Two-dimensional He⁺ in a harmonic well and in an electric field of 150: a moment bootstrap for the energy, and which identities to add

An electron moves in the xz plane at distance r from a nucleus of charge 2 fixed at the origin. A harmonic trap centred on the origin has frequency 20 along z and 0 across. An electric field of 150 is parallel to z. E is the ground-state energy. In atomic units
  H = −∇²/2 + V, with V = −2/r + 150z + 200z².
A large variational calculation gives E ≈ −22.55274 (computed). The task is to prove a lower bound without a basis set.

The configurations are |z| ≤ r. The lowest state is unique and has no nodes, so it is a function of r and z. With Δ = ∇²,
  |∇r|² = 1, |∇z|² = 1, ∇r·∇z = z/r, Δr = 1/r, Δz = 0.

Let ψ be the lowest state, ⟨X⟩ the mean of X with weight |ψ|², and g = ∇ ln ψ. For any function f, ⟨f(H − E)⟩ = 0, which after integrating by parts reads
  ⟨f|g|²/2 + f(V − E) − Δf/4⟩ = 0.
For any vector field Y, integrating by parts gives
  ⟨Y·g + div Y/2⟩ = 0,
where div(h∇v) = ∇h·∇v + hΔv. Here Y and ∇f must stay bounded near the charges, have no jumps, and grow at most like a power, so that no boundary term is left. The bootstrap keeps a few of these identities, forgets that they come from a wave function, and allows any probability distribution of the configuration and of g that satisfies them. The bound is the lowest energy of any allowed distribution. An identity that this distribution already satisfies can't improve it alone. One that it violates may not either, if other distributions tie with it. To prove a bound, add the identities with multipliers, so that f and Y become sums, and κ multiplies the virial theorem, ⟨|g|²/2 − V′/2⟩ = 0, where V′ is the derivative of V with respect to a dilation, which multiplies each term by its degree in length. Completing the square in g gives
  ⟨f(V − E) − κV′/2 − Δf/4 + div Y/2 − |Y|²/(2(f + κ))⟩ ≤ 0, provided that f ≥ 0 and f + κ ≥ 0.
So if the function in these brackets is nowhere negative with E₀ in place of E, then (E − E₀)⟨f⟩ ≥ 0, and E ≥ E₀. “Proved” means that this was verified rigorously for all configurations by Bernstein subdivision. Proved bounds are rounded down, and the gaps and their percentages come from the bounds and E as printed. Limits are for ε → 0⁺, and a vanishing probability can still add to a mean that is large there. The distributions are rounded, so they meet even the kept identities only to within about 3% of their terms.

Each round scans a list of 28 simple identities for single additions, taking each f with its matching Y. It also looks for groups, by adding all the identities up to some degree and, if they gain, dropping the least useful in turn. It sets aside additions that gain too little, are numerically doubtful, or would bring more than 6 new identities or 17 in all. Of the rest it keeps the one with the largest estimate of ln(old gap/new gap)/(n + 1), even if another has a better bound. Here n is the number of identities added, and the gap is to the computed E. Any other additions shown are picked afterwards, and only if their bounds are worse and don't nearly tie. The tests on the distributions also come afterwards, and play no part in the choice.

Start with (1) and (2):
  (1) f = 1: ⟨|g|²⟩/2 − 2⟨1/r⟩ + 150⟨z⟩ + 200⟨z²⟩ − E = 0.
  (2) Y = ∇r: ⟨∇r·g⟩ + ⟨1/r⟩/2 = 0.
With f = 1 and Y = 4∇r, E ≥ −36.2 is proved, which leaves a gap of 14 to the computed E.
The allowed distribution with the lowest energy is about this one (computed), which no wave function has:
  probability 1 at r = 0.37, z = −0.37 (along −z), with g = −4∇r
  probability 5.3ε at r = ε, z = 0 (at the origin, at 90° to +z), with g = −4∇r

Round 1. Some of the candidate identities, tested on this distribution with E = −36.2:
  (3) The virial theorem, from ⟨[H, G]⟩ = 0 for the generator G of dilations: ⟨|g|²⟩/2 − ⟨1/r⟩ − 75⟨z⟩ − 200⟨z²⟩ = 0.
    Here the left side is 8.0 − 8.0 + 27.8 − 27.4 ≈ 0.4.
  (4) Y = ∇z: ⟨∇z·g⟩ = 0.
    Here the left side is 4.00.
  (5) Y = z∇r: ⟨z∇r·g⟩ + ⟨z/r⟩ = 0.
    Here the left side is 1.48 − 1.00 ≈ 0.48.
  (6) f = z: ⟨z|g|²⟩/2 − 2⟨z/r⟩ + 150⟨z²⟩ + 200⟨z³⟩ − E⟨z⟩ = 0.
    Here the left side is −3.0 + 2.0 + 20.5 − 10.1 − 13.4 ≈ −4.0.
  (7) f = r: ⟨r|g|²⟩/2 − ⟨1/r⟩/4 − 2 + 150⟨rz⟩ + 200⟨rz²⟩ − E⟨r⟩ = 0.
    Here the left side is 3.0 − 2.0 − 2.0 − 20.5 + 10.1 + 13.4 ≈ 2.0.
  (8) Y = r∇r: ⟨r∇r·g⟩ + 1 = 0.
    Here the left side is −1.48 + 1.00 ≈ −0.48.
  (9) Y = z∇z: ⟨z∇z·g⟩ + 1/2 = 0.
    Here the left side is −1.48 + 0.50 ≈ −0.98.
Adding identities to those kept so far would give (computed):
  (3): no gain (meaning under about 1% of what is left to gain)
  (5) and (6): E ≥ −35.3
  (7) and (8): E ≥ −34.2
  (4), (5) and (9): E ≥ −28.2
Keep (4), (5) and (9). Leaving one of them out would give, for example (computed):
  (4) and (5) alone: E ≥ −32.6
  (4) and (9) alone: E ≥ −31.0
With f = 1 and Y = (4.1 + 4z)∇r + (4.8 + 10z)∇z, E ≥ −28.4 is proved, which leaves a gap of 5.8.

Round 2. Some of the candidate identities:
  (10) f = z²: ⟨z²|g|²⟩/2 − 1/2 − 2⟨z²/r⟩ + 150⟨z³⟩ + 200⟨z⁴⟩ − E⟨z²⟩ = 0.
  (11) Y = z²∇z: ⟨z²∇z·g⟩ + ⟨z⟩ = 0.
  (12) Y = z²∇r: ⟨z²∇r·g⟩ + 3⟨z²/r⟩/2 = 0.
  (13) f = rz: ⟨rz|g|²⟩/2 − 3⟨z/r⟩/4 − 2⟨z⟩ + 150⟨rz²⟩ + 200⟨rz³⟩ − E⟨rz⟩ = 0.
  (14) Y = rz∇r: ⟨rz∇r·g⟩ + 3⟨z⟩/2 = 0.
Adding identities to those kept so far would give (computed):
  (6): no gain
  (3): no gain
  (7) and (8): no gain
  (10), (11) and (12): E ≥ −23.7
  (13) and (14): no gain
Keep (10), (11) and (12). Leaving one of them out would give, for example (computed):
  (10) and (11) alone: E ≥ −25.2
  (10) and (12) alone: E ≥ −26.7
With f = 1 + 2.8z² and Y = (4.1 + 14.8z + 30z²)∇r + (4.89 + 4.4z − 22z²)∇z, E ≥ −23.71 is proved, which leaves a gap of 1.2.

Round 3. Adding identities to those kept so far would give (computed):
  (7) and (8): no gain
  (3): E ≥ −23.47
Keep (3). With f = 1 + 2.8z², Y = (4.68 + 16z + 30z²)∇r + (5.43 + 2.7z − 25z²)∇z and κ = 0.24, E ≥ −23.5 is proved, which leaves a gap of 0.95.
One more round was tried, but did not end in a better proved bound.

With 9 identities, the gap is 6.9% of the first one.